Sharing the field among bonds: the XYZ model in a field on a square with a triangular roof

Each site has a spin ½ with Pauli matrices X, Y, Z, and a string is a product of these. Enclose the lowest eigenvalue E₀ of
  (a) H = −18X₁X₂ − 8Y₁Y₂ − 8X₁X₄ − 3Y₁Y₄ + Z₁Z₄ − 9X₁X₅ − 4Y₁Y₅ − 18X₂X₃ − 8Y₂Y₃ − 9X₂X₅ − 4Y₂Y₅ − 9X₃X₄ − 4Y₃Y₄ − 24Z₁ − 30Z₂ − 18Z₃ − 12Z₄ − 12Z₅
  (b) H = −7X₁X₂ − Y₁Y₂ + Z₁Z₂ − 8X₁X₄ − 2Y₁Y₄ − 5X₁X₅ − 2Y₁Y₅ − Z₁Z₅ − 3X₂X₃ + Z₂Z₃ − 3X₂X₅ + Z₂Z₅ − 7X₃X₄ − Y₃Y₄ + Z₃Z₄ − 10Z₁ − 8Z₂ − 6Z₃ − 8Z₄ − 4Z₅
  (c) H = −5X₁X₂ + Y₁Y₂ − Z₁Z₂ − 4X₁X₄ − Y₁Y₄ + Z₁Z₄ − 5X₁X₅ − 2Y₁Y₅ − 4X₂X₃ − Y₂Y₃ + Z₂Z₃ − 5X₂X₅ − 2Y₂Y₅ − 3X₃X₄ − 2Y₃Y₄ + Z₃Z₄ − 8Z₁ − 8Z₂ − 3Z₃ − 3Z₄ − 8Z₅
  (d) H = −4X₁X₂ − 2Y₁Y₂ − Z₁Z₂ − 3X₁X₄ + Y₁Y₄ − Z₁Z₄ − 4X₁X₅ − 2Y₁Y₅ − Z₁Z₅ − 3X₂X₃ + Y₂Y₃ − Z₂Z₃ − 4X₂X₅ − 2Y₂Y₅ − Z₂Z₅ − 3X₃X₄ − 4Z₁ − 4Z₂ − 8Z₃ − 8Z₄ − 8Z₅

Bounds are rounded outwards (lower ones down, upper ones up). Percentages come from the rounded numbers as printed.

(a) Giving each term its own lowest eigenvalue, E₀ ≥ −199. On one bond, ZZ = q = ±1 is conserved, so YY = −qXX and the second Z is q times the first. That leaves two anticommuting strings, so xXX + yYY + zZZ with fields −b and −b′ has the lowest level qz − √((x − qy)² + (b + qb′)²), listed below for q = 1 and then −1. Each site's field may be divided among its bonds so as to raise the total. Split H into the left sides of
  −18X₁X₂ − 8Y₁Y₂ − 12Z₁ − 12Z₂ ≥ min(−√(10² + 24²), −√(26² + 0²)) = −26
  −8X₁X₄ − 3Y₁Y₄ + Z₁Z₄ − 6Z₁ − 6Z₄ ≥ min(1 − √(5² + 12²), −1 − √(11² + 0²)) = −12
  −9X₁X₅ − 4Y₁Y₅ − 6Z₁ − 6Z₅ ≥ min(−√(5² + 12²), −√(13² + 0²)) = −13
  −18X₂X₃ − 8Y₂Y₃ − 12Z₂ − 12Z₃ ≥ −26
  −9X₂X₅ − 4Y₂Y₅ − 6Z₂ − 6Z₅ ≥ −13
  −9X₃X₄ − 4Y₃Y₄ − 6Z₃ − 6Z₄ ≥ −13
So E₀ ≥ −103.

Both values of q tie on every bond, as these fields are tuned to make a product state exact. With ⟨Z⟩ = 2/3 and ⟨X⟩ = √5/3 on every site, ⟨H⟩ = −71·(5/9) + 4/9 − 96·(2/3) = −103. The bounds meet, so E₀ = −103.

(b) Term by term, E₀ ≥ −80. Split H into the left sides of
  −7X₁X₂ − Y₁Y₂ + Z₁Z₂ − 4Z₁ − 4Z₂ ≥ min(1 − √(6² + 8²), −1 − √(8² + 0²)) = −9
  −8X₁X₄ − 2Y₁Y₄ − 4Z₁ − 4Z₄ ≥ min(−√(6² + 8²), −√(10² + 0²)) = −10
  −5X₁X₅ − 2Y₁Y₅ − Z₁Z₅ − 2Z₁ − 2Z₅ ≥ min(−1 − √(3² + 4²), 1 − √(7² + 0²)) = −6
  −3X₂X₃ + Z₂Z₃ − 2Z₂ − 2Z₃ ≥ min(1 − √(3² + 4²), −1 − √(3² + 0²)) = −4
  −3X₂X₅ + Z₂Z₅ − 2Z₂ − 2Z₅ ≥ −4
  −7X₃X₄ − Y₃Y₄ + Z₃Z₄ − 4Z₃ − 4Z₄ ≥ −9
So E₀ ≥ −42.

With ⟨Z⟩ = 1/2 and ⟨X⟩ = √3/2 on every site, ⟨H⟩ = −33·(3/4) + 3·(1/4) − 36·(1/2) = −42. The bounds meet, so E₀ = −42.

(c) Term by term, E₀ ≥ −69. Split H into the left sides of
  −5X₁X₂ + Y₁Y₂ − Z₁Z₂ − (3/2)Z₁ − (3/2)Z₂ ≥ min(−1 − √(6² + 3²), 1 − √(4² + 0²)) = −1 − 3√5
  −4X₁X₄ − Y₁Y₄ + Z₁Z₄ − 4Z₁ − (5/2)Z₄ ≥ min(1 − √(3² + (13/2)²), −1 − √(5² + (3/2)²)) = −1 − √109/2
  −5X₁X₅ − 2Y₁Y₅ − (5/2)Z₁ − 4Z₅ ≥ min(−√(3² + (13/2)²), −√(7² + (3/2)²)) = −√205/2
  −4X₂X₃ − Y₂Y₃ + Z₂Z₃ − 4Z₂ − (5/2)Z₃ ≥ −1 − √109/2
  −5X₂X₅ − 2Y₂Y₅ − (5/2)Z₂ − 4Z₅ ≥ −√205/2
  −3X₃X₄ − 2Y₃Y₄ + Z₃Z₄ − (1/2)Z₃ − (1/2)Z₄ ≥ min(1 − √(1² + 1²), −1 − √(5² + 0²)) = −6
So E₀ ≥ −9 − 3√5 − √109 − √205 ≥ −40.4664.

For an upper bound, take these blocks side by side (unnormalized, with Z = 1 on ↑):
  7|↑↑⟩ + 3|↑↓⟩ + 3|↓↑⟩ + 2|↓↓⟩ on sites 1 and 2, with ⟨X₁⟩ = ⟨X₂⟩ = 54/71, ⟨Y₁⟩ = ⟨Y₂⟩ = 0, ⟨Z₁⟩ = ⟨Z₂⟩ = 45/71, ⟨X₁X₂⟩ = 46/71, ⟨Y₁Y₂⟩ = −10/71, ⟨Z₁Z₂⟩ = 35/71
  2|↑↑⟩ + 2|↑↓⟩ + 2|↓↑⟩ + |↓↓⟩ on sites 3 and 4, with ⟨X₃⟩ = ⟨X₄⟩ = ⟨X₃X₄⟩ = 12/13, ⟨Y₃⟩ = ⟨Y₄⟩ = 0, ⟨Z₃⟩ = ⟨Z₄⟩ = 3/13, ⟨Y₃Y₄⟩ = 4/13, ⟨Z₃Z₄⟩ = −3/13
  5|↑⟩ + 2|↓⟩ on site 5, with ⟨X₅⟩ = 20/29, ⟨Y₅⟩ = 0, ⟨Z₅⟩ = 21/29
A term's mean is the product of its parts' means in the blocks. This gives ⟨H⟩ = −5·(46/71) − 10/71 − 35/71 − 4·(54/71)·(12/13) + (45/71)·(3/13) − 5·(54/71)·(20/29) − 4·(54/71)·(12/13) + (45/71)·(3/13) − 5·(54/71)·(20/29) − 3·(12/13) − 2·(4/13) − 3/13 − 8·(45/71) − 8·(45/71) − 3·(3/13) − 3·(3/13) − 8·(21/29) ≤ −35.3763.

Hence −40.4664 ≤ E₀ ≤ −35.3763, a gap of 14% of the trial energy's depth below the spectrum's mean (at 0). Numerically (uncertified) E₀ ≈ −36.4460, so the lower bound has 79% of the slack.

(d) Term by term, E₀ ≥ −66. Split H into the left sides of
  −4X₁X₂ − 2Y₁Y₂ − Z₁Z₂ − 3Z₁ − Z₂ ≥ min(−1 − √(2² + 4²), 1 − √(6² + 2²)) = −1 − 2√5
  −3X₁X₄ + Y₁Y₄ − Z₁Z₄ − (1/2)Z₁ − (13/2)Z₄ ≥ min(−1 − √(4² + 7²), 1 − √(2² + 6²)) = −1 − √65
  −4X₁X₅ − 2Y₁Y₅ − Z₁Z₅ − (1/2)Z₁ − 4Z₅ ≥ min(−1 − √(2² + (9/2)²), 1 − √(6² + (7/2)²)) = 1 − √193/2
  −3X₂X₃ + Y₂Y₃ − Z₂Z₃ − (5/2)Z₂ − (9/2)Z₃ ≥ min(−1 − √(4² + 7²), 1 − √(2² + 2²)) = −1 − √65
  −4X₂X₅ − 2Y₂Y₅ − Z₂Z₅ − (1/2)Z₂ − 4Z₅ ≥ 1 − √193/2
  −3X₃X₄ − (7/2)Z₃ − (3/2)Z₄ ≥ min(−√(3² + 5²), −√(3² + 2²)) = −√34
So E₀ ≥ −1 − 2√5 − √34 − 2√65 − √193 ≥ −41.3201.

For an upper bound, start from the state with Z₁ = Z₂ = Z₃ = Z₄ = Z₅ = 1. With c = cos θ and s = sin θ, U = exp(iθG/2) has U†PU = cP + i·sPG if P anticommutes with G. Apply U in turn for
  G = Y₁X₄, c₁ = 24/25, s₁ = −7/25
  G = X₂Y₃, c₂ = 24/25, s₂ = −7/25
Only products of the fixed strings have nonzero means in the starting state, so ⟨X₁X₂⟩ = ⟨Y₁Y₂⟩ = ⟨X₁X₅⟩ = ⟨Y₁Y₅⟩ = ⟨X₂X₅⟩ = ⟨Y₂Y₅⟩ = ⟨X₃X₄⟩ = 0, ⟨Z₁Z₂⟩ = c₁c₂ = 576/625, ⟨X₁X₄⟩ = −s₁ = 7/25, ⟨Y₁Y₄⟩ = s₁ = −7/25, ⟨Z₁Z₄⟩ = ⟨Z₂Z₃⟩ = ⟨Z₅⟩ = 1, ⟨Z₁Z₅⟩ = ⟨Z₁⟩ = ⟨Z₄⟩ = c₁ = 24/25, ⟨X₂X₃⟩ = −s₂ = 7/25, ⟨Y₂Y₃⟩ = s₂ = −7/25, ⟨Z₂Z₅⟩ = ⟨Z₂⟩ = ⟨Z₃⟩ = c₂ = 24/25. This gives ⟨H⟩ = −576/625 − 3·(7/25) − 7/25 − 1 − 24/25 − 3·(7/25) − 7/25 − 1 − 24/25 − 4·(24/25) − 4·(24/25) − 8·(24/25) − 8·(24/25) − 8 = −38.1216.

Hence −41.3201 ≤ E₀ ≤ −38.1216, a gap of 8.4% of the trial energy's depth below the spectrum's mean (at 0). Numerically E₀ ≈ −39.3643, so the lower bound has 61% of the slack.